Two-sided Dirac bounds for a quark with scalar confinement

In the continuum in three dimensions (ħ = c = 1, unit mass), the radial Dirac equations are G′ + κG/r = (1 + S + E − V)F and F′ − κF/r = (1 + S − E + V)G, with V = −0.3/r and S = 0.05r. The less singular solution is taken at r = 0. Bound the lowest level above −1 for κ = −3, κ = 2 and κ = −4. Errors are relative to E.

Bounds are rounded outwards (lower ones down, upper ones up). Errors come from the printed numbers.

Eliminating F shows that Q = ∫[(G′ + κG/r)²/(1 + S + E − V) + (1 + S − E + V)G²] dr vanishes on an eigenfunction. Its denominator is positive for E > −1, as V ≤ S. Completing the square with any guess y(r) for −F/G gives Q ≥ ∫(1 + y²)(L − E)G² dr, where L = V + ((1 + S)(1 − y²) + y′ − 2κy/r)/(1 + y²). So E ≥ inf L. Since Q falls as E rises, any G with Q < 0 at a trial energy puts a level below it (Talman's minimax). Averages are taken in G². From a simple start, and with coefficients from convex optimization, each step adds the term that does best and can be rounded and proved in interval arithmetic, with near ties going to the shorter formula. A few of the others, picked by rank, are compared with it, using unrounded and uncertified optima. The tables give L at a few radii, the lower bound's error, and the time to round and prove it. Errors are measured from the middle of a validated node count's interval.

Take κ = −3.
1. With y = 0.24, L = V + (0.9424(1 + S) + 1.44/r)/1.0576 ≥ 1.326, tightest at r ≈ 4.9.
2. Adding e^(−0.1r) removes 99% of the error. That gain would be 99% as large with r e^(−0.05r) and 40% with 1/(2 + r). With y = 0.505 − 0.44718e^(−0.1r), y′ + 6y/r = 3.03/r + 0.044718(r − 60)e^(−0.1r)/r and L ≥ 1.35203, tightest at r ≈ 3.0 and 6.3.
3. Adding r/√(100 + r²) removes 60% of the error. That gain would be 71% as large with r e^(−0.5r) and 6.2% with r/(5 + r). With y = 0.66 − 0.6046e^(−0.1r) − 0.1328r/√(100 + r²), y′ + 6y/r = 3.96/r + 0.06046(r − 60)e^(−0.1r)/r − 0.2656(350 + 3r²)/(100 + r²)^(3/2) and L ≥ 1.352158, tightest at r ≈ 3.8 and 7.1.
A node count gives 1.3522434 < E < 1.3522436.
step | L(2) | L(3.6) | L(5.1) | L(6.8) | L(9) | error | time
1 | 1.511 | 1.346 | 1.326 | 1.350 | 1.410 | 1.9% | 20 ms
2 | 1.35305 | 1.35212 | 1.35215 | 1.35208 | 1.35395 | 0.016% | 0.1 s
3 | 1.35356 | 1.352162 | 1.352203 | 1.352168 | 1.352513 | 0.0063% | 0.2 s
G = r³ e^(−0.66r) has ⟨V + S⟩ = 1643/8250 ≈ 0.199152 and ⟨0.66²/(2.3611 + S − V)⟩ ≈ 0.161925, whose sum is below 0.3611, so E ≤ 1.3611 (0.65%). G = r³ e^(−1.19√(r² + 64)) has ⟨V + S⟩ ≈ 0.1974686 and ⟨(1.19r/√(64 + r²))²/(2.35237 + S − V)⟩ ≈ 0.1548985, whose sum is below 0.35237, so E ≤ 1.35237 (0.0094%). The Schrödinger equation gives about 1.4018, rest mass included, which these bounds exclude even without the node count.

Take κ = 2.
1. With y = −0.2, L = V + (0.96(1 + S) + 0.8/r)/1.04 ≥ 1.21, tightest at r ≈ 3.2.
2. Adding r/(0.5 + r) removes 96% of the error. That gain would be 99.8% as large with 1/(2 + r). With y = −5.7 + 6.115r/(0.5 + r), y′ − 4y/r = 22.8/r − 12.23(3 + 8r)/(1 + 2r)² and L ≥ 1.3501, tightest at r ≈ 5.5.
3. Adding r/(25 + r²) removes 95% of the error. That gain would be 93% as large with r e^(−0.2r). With y = −5.87 + 6.443r/(0.5 + r) − 1.2844r/(25 + r²), y′ − 4y/r = 23.48/r − 12.886(3 + 8r)/(1 + 2r)² + 6.422(15 + r²)/(25 + r²)² and L ≥ 1.35612, tightest at r ≈ 3.7 and 6.6.
A node count gives 1.356449 < E < 1.356450.
step | L(2) | L(3.4) | L(5) | L(6.8) | L(9) | error | time
1 | 1.25 | 1.22 | 1.25 | 1.31 | 1.39 | 11% | 10 ms
2 | 1.3547 | 1.3604 | 1.3510 | 1.3555 | 1.3843 | 0.47% | 80 ms
3 | 1.35625 | 1.35615 | 1.35630 | 1.35613 | 1.35898 | 0.024% | 0.3 s
G = r³ e^(−0.66r) has ⟨V + S⟩ = 1643/8250 ≈ 0.199152 and ⟨(5/r − 0.66)²/(2.3645 + S − V)⟩ ≈ 0.165336, whose sum is below 0.3645, so E ≤ 1.3645 (0.59%). G = r³ e^(−1.19√(r² + 64)) has ⟨V + S⟩ ≈ 0.1974686 and ⟨(5/r − 1.19r/√(64 + r²))²/(2.35666 + S − V)⟩ ≈ 0.1591865, whose sum is below 0.35666, so E ≤ 1.35666 (0.016%).

Take κ = −4.
1. With y = 0.25, L = V + (0.9375(1 + S) + 2/r)/1.0625 ≥ 1.41, tightest at r ≈ 6.0.
2. Adding 1/(20 + r) removes 99% of the error. That gain would be 99% as large with r/(400 + r²). With y = 0.876 − 16.498/(20 + r), y′ + 8y/r = 7.008/r − 16.498(160 + 7r)/(r(20 + r)²) and L ≥ 1.43398, tightest at r ≈ 5.3 and 12.
3. Adding r/(25 + r²) removes 98% of the error. That gain would be 97% as large with e^(−0.5r). With y = 0.87867 − 16.7535/(20 + r) + 0.0705r/(25 + r²), y′ + 8y/r = 7.02936/r − 16.7535(160 + 7r)/(r(20 + r)²) + 0.0705(225 + 7r²)/(25 + r²)² and L ≥ 1.4341962, tightest at r ≈ 3.0, 5.6 and 8.8.
A node count gives 1.4342002 < E < 1.4342003.
step | L(3) | L(4.6) | L(6.2) | L(8) | L(10) | error | time
1 | 1.542 | 1.429 | 1.411 | 1.433 | 1.482 | 1.7% | 10 ms
2 | 1.43671 | 1.43408 | 1.43405 | 1.43415 | 1.43405 | 0.015% | 0.1 s
3 | 1.4341962 | 1.4342003 | 1.4341976 | 1.4341983 | 1.4342107 | 0.00028% | 0.3 s
G = r⁴ e^(−0.71r) has ⟨V + S⟩ = 74877/284000 ≈ 0.263651 and ⟨0.71²/(2.4431 + S − V)⟩ ≈ 0.179360, whose sum is below 0.4431, so E ≤ 1.4431 (0.62%). G = r⁴ e^(−1.32√(r² + 100)) has ⟨V + S⟩ ≈ 0.26139952 and ⟨(1.32r/√(100 + r²))²/(2.43427 + S − V)⟩ ≈ 0.17286309, whose sum is below 0.43427, so E ≤ 1.43427 (0.0049%).

Without the node counts, the best bounds above put E(2) − E(−3) between 0.00375 and 0.00451, which fixes the sign of this spin–orbit splitting, and E(−4) − E(2) between 0.07753 and 0.07815.